Temple's inequality by Wick ordering in three dimensions

(a) A particle in three dimensions has H = −∇² + V with V = y⁴/4 + y²z²/10 + 2z⁴ + x² + xy/2 (ħ²/2m = 1). E₀ is its lowest energy. Enclose E₀ from the mean and variance of H in a Gaussian.
(b) As in (a), with V = y⁴/4 + y²z²/4 + 2z⁴ + x² + xy/2.
(c) As in (a), with V = y⁴/4 + 2y²z² + 2z⁴ + x² + xy/2.

Bounds are rounded outwards (lower ones down, upper ones up), and energy variances are rounded up. Gaps and percentages come from the rounded numbers as printed.

(a) The ground state is unchanged by every reversal of coordinates that keeps V; let E₁ be the next such level. With V₀ = 16x²/25 + 16y²/25 + 49z²/25,
  V − V₀ = (1/4)(y² − 42/25)² + 2(z² − 49/100)² + y²z²/10 + (9/25)(x + 25y/36)² + 19y²/720 − 5929/5000
V₀'s first such excited state is the one that grows as x² times its Gaussian, at 4/5 + 4/5 + 7/5 + 8/5 + 8/5 = 31/5, so E₁ ≥ 31/5 − 5929/5000 > 5 = ρ. If E₁ ≥ ρ, then (H − E₀)(H − ρ) ≥ 0, so a state of mean energy η < ρ and variance σ² gives Temple's bounds η − σ²/(ρ − η) ≤ E₀ ≤ η.

If a Gaussian φ² gives x the variance α, the Wick powers :x²: = x² − α, :x³: = x³ − 3αx and :x⁴: = x⁴ − 6αx² + 3α² are orthogonal, with ⟨(:xⁿ:)²⟩ = n!αⁿ. Mixed powers are their products. In them, the constant term of Hφ/φ is η and the rest gives σ².

Take φ = e^(−x²/2 − y²/2 − z²), with variances (1/2, 1/2, 1/4). Then
  Hφ/φ = y⁴/4 + y²z²/10 + 2z⁴ + xy/2 − y² − 4z² + 4
    = (1/4):y⁴: + (1/10):y²z²: + 2:z⁴: + (1/2):xy: − (9/40):y²: − (19/20):z²: + 123/40
  σ² = (1/4)²(3/2) + (1/10)²(1/16) + 2²(3/32) + (1/2)²(1/4) + (9/40)²(1/2) + (19/20)²(1/8) ≤ 0.67
with 56% of that from :z⁴:. So η = 123/40 and E₀ ≥ 123/40 − 0.67/(5 − 123/40) = 8399/3080 > 2.72.

So 2.72 ≤ E₀ ≤ 3.08, a gap of 12% of the zero-point energy (3.00). Numerically (uncertified) E₀ ≈ 3.001. On the same scale the lower bound misses it by 9.4%, and the upper by 2.6%.

(b) With V₀ = 9x²/16 + 9y²/16 + 25z²/16,
  V − V₀ = (1/4)(y² + z²/2 − 13/8)² + (31/16)(z² − 37/124)² + (7/16)(x + 4y/7)² + 3y²/28 − 413/496
V₀'s first such excited state is the one that grows as x² times its Gaussian, at 3/4 + 3/4 + 5/4 + 3/2 + 3/2 = 23/4, so E₁ ≥ 23/4 − 413/496 > 49/10 = ρ.

Take φ = e^(−x²/2 − y²/2 − z²), with variances (1/2, 1/2, 1/4). Then
  Hφ/φ = y⁴/4 + y²z²/4 + 2z⁴ + xy/2 − y² − 4z² + 4
    = (1/4):y⁴: + (1/4):y²z²: + 2:z⁴: + (1/2):xy: − (3/16):y²: − (7/8):z²: + 99/32
  σ² = (1/4)²(3/2) + (1/4)²(1/16) + 2²(3/32) + (1/2)²(1/4) + (3/16)²(1/2) + (7/8)²(1/8) ≤ 0.649
with 58% of that from :z⁴:. So η = 99/32 and E₀ ≥ 99/32 − 0.649/(49/10 − 99/32) > 2.73.

So 2.73 ≤ E₀ ≤ 3.10, a gap of 12% of the zero-point energy (3.03). Numerically (uncertified) E₀ ≈ 3.025. On the same scale the lower bound misses it by 9.7%, and the upper by 2.5%.

(c) With V₀ = 25x²/36 + 25y²/36 + 25z²/9,
  V − V₀ = (1/4)(y² + 8z²/3 − 37/18)² + (2/9)(z² − 1/12)² + 2y²z²/3 + (11/36)(x + 9y/11)² + 17y²/132 − 457/432
V₀'s first such excited state is the one that grows as x² times its Gaussian, at 5/6 + 5/6 + 5/3 + 5/3 + 5/3 = 20/3, so E₁ ≥ 20/3 − 457/432 > 28/5 = ρ.

Take φ = e^(−x²/2 − y²/2 − z²), with variances (1/2, 1/2, 1/4). Then
  Hφ/φ = y⁴/4 + 2y²z² + 2z⁴ + xy/2 − y² − 4z² + 4
    = (1/4):y⁴: + 2:y²z²: + 2:z⁴: + (1/2):xy: + (1/4):y²: + 53/16
  σ² = (1/4)²(3/2) + 2²(1/16) + 2²(3/32) + (1/2)²(1/4) + (1/4)²(1/2) ≤ 0.813
with 46% of that from :z⁴:. So η = 53/16 and E₀ ≥ 53/16 − 0.813/(28/5 − 53/16) = 72153/24400 > 2.957.

So 2.957 ≤ E₀ ≤ 3.313, a gap of 11% of the zero-point energy (3.26). Numerically (uncertified) E₀ ≈ 3.2566. On the same scale the lower bound misses it by 9.2%, and the upper by 1.7%.